Weighted clusters for the spin-1/2 Heisenberg model on the bilayer J₁–J₂ square lattice, J = (1, 0.2, −1)

Spins 1/2 sit on the infinite bilayer J₁–J₂ square lattice. Its 2D cell has two sites (A1, A2), and A1(1,0) is A1 shifted by (1,0) cells. Each cell's nine bonds form three symmetry classes:
class 1, J₁ = 1: A1–A1(1,0), A1–A1(0,1), A2–A2(1,0), A2–A2(0,1) (in a layer, making separate nets)
class 2, J₂ = 0.2: A1–A1(1,1), A1–A1(1,−1), A2–A2(1,1), A2–A2(1,−1) (in a layer, making separate nets)
class 3, J₃ = −1: A1–A2 (rungs, making dimers)
H = Σ J Sᵢ·Sⱼ counts each bond once, with ħ = 1. Bound the ground-state energy per site, e.

Bounds are rounded outwards (lower ones down, upper ones up), and a tiny safety margin can shift even round values. Gaps and percentages come from the printed numbers.

Let c₁, c₂, c₃ be the means of ⟨S·S⟩ over each class. Then e = 2c₁ + 0.4 c₂ − 0.5 c₃. Adding angular momenta shows −c₃ ≥ −1/4 on a bond, 4c₁ ≥ −3/2 on a four-arm star (A1, A1(1,0), A1(−1,0), A1(0,1), A1(0,−1)) and 2c₁ + c₂ ≥ −3/4 on a triangle (A1, A1(1,0), A1(0,−1)). Multiplying by 0.5, 0.3 and 0.4 and summing gives e ≥ −0.8750.

Any state bounds e from above. These repeat a unit along the given cell vectors, perhaps with commuting or disjoint gates on top, so that interval arithmetic can evaluate them on the infinite lattice.
optimized unit | repeated by | e ≤
four unentangled spins | (1,1) (1,−1) | −0.525 + 10⁻⁶
four spins with 18 commuting gates exp(−iθSᶻSᶻ), one a bond, in local axes | (1,1) (1,−1) | −0.6478
two 12-site clusters | (4,0) (1,3) | −0.6255
one 16-site cluster joined by four 4-site gates | (2,−2) (1,3) | −0.6593

For Anderson's cluster bound, spread one cell's total couplings, 4 for c₁, 0.8 for c₂ and −1 for c₃, over the matching terms in a cluster, to make an operator W. Averaged over its symmetry copies, ⟨W⟩ = 2e in the ground state, so e ≥ λ/2 for its lowest eigenvalue λ. The weights can be tuned, and other terms added with weights that cancel over equivalent places, since neither changes that average. These are six of 49 clusters tried with tuned weights, each the best trade-off of bound and simplicity in its size range, except III, picked as a weaker contrast:
I, A1 with five of its nine neighbours: A1, A2, A1(1,0), A1(−1,0), A1(0,1), A1(0,−1)
II, a square with four of its 24 neighbours: A1, A2, A2(1,1), A1(1,1), A1(0,1), A1(1,0), A1(−1,1), A1(0,2)
III, a tetrahedron with four of its 16 neighbours: A1, A1(1,0), A1(0,−1), A1(1,−1), A2, A2(1,0), A2(0,−1), A2(1,−1)
IV, a class-3 bond with eight of its 16 neighbours: A1, A2, A1(1,0), A1(−1,0), A1(0,1), A1(0,−1), A2(1,0), A2(−1,0), A2(0,1), A2(0,−1)
V, a square with eight of its 24 neighbours: A1, A2, A2(1,1), A1(1,1), A1(0,1), A1(1,0), A2(0,1), A2(1,0), A1(−1,1), A1(0,2), A2(−1,1), A2(0,2)
VI, a square with twelve of its 24 neighbours: A1, A2, A2(1,1), A1(1,1), A1(1,0), A1(0,1), A2(1,0), A2(0,1), A1(−1,0), A1(0,−1), A2(−1,0), A2(0,−1), A1(2,1), A1(1,2), A2(2,1), A2(1,2)

The table has certified lower bounds on e, with the number of free weights in brackets. The gap is from a row's best bound to the best trial state's energy, relative to that energy's magnitude, 0.6593.
cluster | sites | bonds by class | equal weights | tuned weights | added pair terms | added four-site terms | gap | seconds
I | 6 | 4+4+1 | −0.7751 | none free | none free | none free | 18% | <0.1
II | 8 | 6+6+2 | −0.8183 | −0.7587 (6) | −0.7520 (8) | −0.7519 (33) | 14% | 0.2
III | 8 | 8+4+4 | −0.9361 | none free | none free | none free | 42% | <0.1
IV | 10 | 8+8+5 | −0.7471 | −0.7184 (1) | none free | none free | 9.0% | 0.6
V | 12 | 12+10+6 | −0.7958 | −0.7165 (8) | −0.7147 (13) | −0.7133 (190) | 8.2% | 43
VI | 16 | 16+16+8 | −0.7382 | −0.7072 (6) | −0.7022 (10) | not run | 6.5% | 8
On VI, tuned weights close 39% of the gap from −0.7382 and added pair terms 6.3%. The 6 sites of I beat the 8 of III by 0.161.

Number the sites of VI from 1 to 16. Each row's terms share its weight evenly.
for | terms | equal weight | mean in a ground state of that W | tuned weight
c₁ | 1–5, 1–6, 2–7, 2–8, 3–7, 3–8, 4–5, 4–6 | 2 | −0.347 | 2.079
c₁ | 1–9, 1–10, 2–11, 2–12, 3–15, 3–16, 4–13, 4–14 | 2 | −0.383 | 1.921
c₂ | 1–4, 2–3 | 0.1 | 0.174 | −0.22
c₂ | 5–6, 7–8 | 0.1 | 0.250 | 0.557
c₂ | 5–10, 5–13, 6–9, 6–14, 7–12, 7–15, 8–11, 8–16 | 0.4 | 0.233 | 0.021
c₂ | 9–10, 11–12, 13–14, 15–16 | 0.2 | 0.250 | 0.442
c₃ | 1–2, 3–4 | −0.25 | 0.155 | −1.067
c₃ | 5–7, 6–8 | −0.25 | 0.204 | 0.01
c₃ | 9–11, 10–12, 13–15, 14–16 | −0.5 | 0.221 | 0.057
Equal weights let c₁ be −0.383 on 1–9 but −0.347 on the equivalent 1–5. Tuning gives these two terms the weights 0.24 and 0.26, and both means become −0.346 in a mixture of the tuned W's lowest states. For total Sᶻ = 2, 3, 4, 5, 6, W's lowest levels are −1.4143, −1.4143, −1.4143, −0.9344, −0.3880, and no other sector goes below the least of them. With these rounded weights, interval Cholesky factorization proves W ≥ −1.4143, so e ≥ −0.7072.

That optimum still tells apart operators that the lattice makes equivalent. Added terms equalize the set below, the best of up to four tried, using three of the four further free weights.
added terms | mean beforehand | weight
S·S on 1–3, 2–4 | 0.171 | −0.24
S·S on 5–8, 6–7 | 0.209 | 0.1
S·S on 5–12, 5–15, 6–11, 6–16, 7–10, 7–13, 8–9, 8–14 | 0.206 | 0
S·S on 9–12, 10–11, 13–16, 14–15 | 0.232 | 0.14
The nine earlier weights are now 2.07, 1.93, −0.05, 0.46, 0.03, 0.36, −1.24, 0.1, 0.14. With this rounding, W ≥ −1.4050, so e ≥ −0.7025, a gain of 0.0047. The table's −0.7022 comes from a separate certificate, with all ten free weights tuned to seven decimals.

The best lower bound is the table's entry for VI with added pair terms, whose certificate isn't printed. So −0.7022 ≤ e ≤ −0.6593, which is 0.1343 to 0.1772 below the unentangled state's −0.525. Diagonalizing 20 sites with periods (3,−1) (1,3) gives an uncertified −0.7040, which the lower bound rules out for the infinite lattice.
uncertified mean | optimum of cluster VI | best trial state | difference × coefficient in e
c₁ | −0.3432 | −0.3228 | 0.0408
c₂ | 0.2061 | 0.2097 | 0.0014
c₃ | 0.1963 | 0.1951 | 0.0006
The last column adds up to 0.0428, which differs from cluster VI's gap of 0.0429 owing to rounding.

Retuning cluster V, without added terms, at other values of J₂ gives these bounds, beside its uncertified means:
J₂ | e ≥ | c₁ | c₂ | c₃
−0.4 | −1.0144 | −0.36 | 0.25 | 0.19
−0.2 | −0.9146 | −0.36 | 0.25 | 0.19
0 | −0.8150 | −0.36 | 0.25 | 0.19
0.4 | −0.6513 | −0.28 | 0.002 | 0.18
0.6 | −0.7262 | −0.11 | −0.34 | 0.17
1 | −1.0494 | −0.04 | −0.45 | 0.15
Used as a trial state at another J₂, the original ground state has energy e + (2c₂)(J₂ − 0.2), which can't be below that row's bound. Since e ≤ −0.6593, J₂ = 0.4 gives c₂ ≥ (−0.6513 + 0.6593)/0.4 ≥ 0.020.